Diamagnetism and the Landau bound combined

A particle in the plane has H = Π² + V, where Π = p − A and ħ = 2m = 1. The field curl A is B = 9r/2 + 8, and V = r/2. Enclose its lowest energy E₀ over all angular momenta.

Bounds are rounded outwards (lower ones down, upper ones up). Gaps and percentages come from the rounded numbers as printed.

As [Π₁, Π₂] = iB, Π² − B is a square. By the diamagnetic inequality also Π² ≥ div W − W² for any radial field W, with div W = W′ + W/r. Mixing them in shares θ and 1 − θ gives H ≥ U = V + θB + (1 − θ)(div W − W²).

θ = 1 has U = 5r + 8, and so E₀ ≥ 8.

θ = 0 with W = 1 has
  U = r/2 + (1/r − 1) = r/2 − 1 + 1/r
  r(U − 2/5) = r²/2 − 7r/5 + 1 = (1/2)(r − 7/5)² + 1/50 ≥ 0
so E₀ ≥ 2/5 = 0.4.

θ = 9/10 with W = 2 has
  U = r/2 + (9/10)(9r/2 + 8) + (1/10)(2/r − 4) = 91r/20 + 34/5 + 1/(5r)
  r(U − 26/3) = 91r²/20 − 28r/15 + 1/5 = (91/20)(r − 8/39)² + 1/117 ≥ 0
so E₀ ≥ 26/3 > 8.666.

Upper bound. Take A azimuthal, of size 3r²/2 + 4r. Radial states see the potential 9r⁴/4 + 12r³ + 16r² + r/2. The state ψ = e^(−a²r²/2) has ⟨rⁿ⁺²⟩/⟨rⁿ⟩ = (n + 2)/(2a²) and ⟨r⟩ = √π/(2a), and kinetic energy a². So ⟨H⟩ = a² + 9/(2a⁴) + 9√π/a³ + 16/a² + √π/(4a), which has a minimum near a = 2.31, and a = 7/3 gives E₀ ≤ 49/9 + 729/4802 + 243√π/343 + 144/49 + 3√π/28 < 9.981.

So 8.666 ≤ E₀ ≤ 9.981, a gap of 13% of ⟨Π²⟩ (9.78). Numerically (uncertified) E₀ ≈ 9.9703. On the same scale the lower bounds 8.000, 0.400 and 8.666 miss it by 20%, 98% and 13%, and the upper by 0.11%.